Contact forces on a line: energy bounds for AABB and AAABB with masses 1 : 2

Particles on a continuous line, at zero total momentum, have H = Σpᵢ²/2mᵢ − Σgᵢⱼ δ(xᵢ − xⱼ), with ħ = 1, masses m_A = 1 and m_B = 2, and couplings g_AA = −1, g_AB = 2 and g_BB = 0. Like particles are bosons. Bound the bottom E of the spectrum of AABB and AAABB, and test its stability.

Bounds given as decimals are rounded outwards (lower ones down, upper ones up), and decimal values of ε down. Percentages come from the printed numbers.

Pairs. If the kinetic energy is shared out as Σaᵢⱼpᵢⱼ², with pᵢⱼ conjugate to xᵢ − xⱼ, each attractive pair contributes at least −g²/4a. With μ the reduced mass, the naive a = 1/[2μ(N − 1)], for N particles, drops the pairs' overall motion, and Hall and Post's a = (mᵢ + mⱼ)/(2μΣm) does not. Their optimized version also mixes spectators' momenta into each pᵢⱼ (particles are numbered alphabetically). Percentages are gaps to the best upper bound, relative to its size.
For AABB, the attractive pairs AB get a = 1/4 and E ≥ 4 × (−4) = −16 (183%), or a = 3/8 and E ≥ 4 × (−8/3) = −32/3 (89%). With p₁₃ = (p₁ − p₃)/2 − (51/280)p₂ − (1/56)p₄, the shares can be a = 0.53692, rounded down, and E ≥ −7.450 (32%).
For AAABB, the attractive pairs AB get a = 3/16 and E ≥ 6 × (−16/3) = −32 (318%), or a = 9/28 and E ≥ 6 × (−28/9) = −56/3 (144%). With p₁₄ = (p₁ − p₄)/2 − (25/116)(p₂ + p₃) − (5/58)p₅, the shares can be a = 0.4865, rounded down, and E ≥ −12.333 (61%).

Orderings. Cut space into the orderings of the particles, and split each contact's g into shares y and y′ for the two orderings that meet there. In one ordering, give the particles numbers u that step up by y from left to right. Completing the squares |∂ᵢΨ + 2mᵢuᵢΨ|², with Σmu shifted to 0, absorbs those shares and leaves the energy ε = −2[Σmu² − (Σmu)²/Σm], so E ≥ min ε. One choice is y = g/2. Another is Barta's, 2mᵢuᵢ = −∂ᵢ ln ψ for ψ = exp(−Σκᵢⱼ|xᵢ − xⱼ|) with κ = μg, and then ε is ψ's local energy. Mirror images are counted together.
For AABB, κ = −1/2 (AA), 4/3 (AB) and 0 (BB).
ordering | ε for y = g/2 | 2mu from ψ | its ε
AABB | −7/4 | −13/6, −19/6, 8/3, 8/3 | −131/12
ABAB | −44/3 | −13/6, 0, −1/2, 8/3 | −17/4
ABBA | −4 | −13/6, 0, 0, 13/6 | −169/36
BAAB | −19/4 | −8/3, 1/2, −1/2, 8/3 | −137/36
Halving is limited by ABAB, where u = (0, 1, 2, 3) and E ≥ −2[24 − 10²/6] = −44/3 (160%). Barta's choice is limited by AABB, and gives E ≥ −131/12 (93%).
For AAABB, κ = −1/2 (AA), 4/3 (AB) and 0 (BB).
ordering | ε for y = g/2 | 2mu from ψ | its ε
AAABB | −13/7 | −5/3, −8/3, −11/3, 4, 4 | −59/3
AABAB | −17 | −5/3, −8/3, 4/3, −1, 4 | −89/9
AABBA | −31/7 | −5/3, −8/3, 4/3, 4/3, 5/3 | −65/9
ABAAB | −10 | −5/3, −4/3, 0, −1, 4 | −19/3
ABABA | −24 | −5/3, −4/3, 0, 4/3, 5/3 | −11/3
BAAAB | −3 | −4, 1, 0, −1, 4 | −9
Halving is limited by ABABA, where u = (0, 1, 2, 3, 4) and E ≥ −2[40 − 14²/7] = −24 (213%). Barta's choice is limited by AAABB, and gives E ≥ −59/3 (157%).

Best shares. Maximizing min ε, with y + y′ ≥ g at each contact, is a convex problem, whose solution is rounded here. The last column compares its multipliers with the orderings' probabilities in the best one-term trial state, each rounded so that they add up to 1. For AABB:
ordering | y | ε | probability
AABB | −0.5, 1.7, 0 | −5.857 | 0.302 / 0.216
ABAB | 0.91, 0.3, 0.79 | −5.767 | 0.342 / 0.385
ABBA | 1.21, 0, 1.21 | −5.857 | 0.236 / 0.253
BAAB | 1.09, −0.5, 1.09 | −5.895 | 0.120 / 0.146
So E ≥ −5.895, and with six decimals in y, E ≥ −5.831 (3.2%, 0.06 s).
For AAABB:
ordering | y | ε | probability
AAABB | −0.5, −0.5, 1.93, 0 | −8.012 | 0.153 / 0.085
AABAB | −0.5, 1.19, 0.07, 0.97 | −8.100 | 0.186 / 0.163
AABBA | −0.5, 1.51, 0, 1.03 | −8.088 | 0.301 / 0.318
ABAAB | 0.56, 0.81, −0.5, 1.25 | −7.997 | 0.169 / 0.194
ABABA | 0.75, 0.49, 0.49, 0.75 | −8.072 | 0.142 / 0.190
BAAAB | 1.44, −0.5, −0.5, 1.44 | −8.069 | 0.049 / 0.050
So E ≥ −8.100, and with six decimals in y, E ≥ −8.060 (5.2%, 0.03 s).

Upper bounds. The state exp(−Σ c × gap between neighbours) is continuous if each rate c depends only on the two groups that the gap separates, and an ordering then has weight Π1/c, as does its mirror image.
For AABB, ψ has c = 13/6 (A|ABB), 8/3 (B|AAB), 16/3 (AA|BB) and 13/6 (AB|AB), and the weighted mean of its ε gives E ≤ −5.403. Rates (2.2, 2.9, 4.8, 2.7) give −5.574, and a sum of six such terms gives −5.648 (1.7 s).
For AAABB, ψ has c = 5/3 (A|AABB), 4 (B|AAAB), 13/3 (AA|ABB), 3 (AB|AAB) and 8 (BB|AAA), and the weighted mean of its ε gives E ≤ −7.280. Rates (2, 3.9, 4.3, 3.6, 6.9) give −7.589, and a sum of six such terms gives −7.664 (2.6 s).

Result. The same method bounds the fragments, whose energies are the break-up thresholds. For AABB, −5.831 ≤ E ≤ −5.648. The thresholds obey E(ABB) ≥ −3.056, E(AB) + E(AB) ≥ −2.667, E(AAB) ≥ −2.250 and E(BB) + E(AA) ≥ 0, so AABB is stable by at least 2.5. For AAABB, −8.060 ≤ E ≤ −7.664. The thresholds obey E(AABB) ≥ −5.831, E(AAB) + E(AB) ≥ −3.584, E(ABB) + E(AA) ≥ −3.056 and E(AAAB) ≥ −2.896, and the rest are no lower than the last, so AAABB is stable by at least 1.8.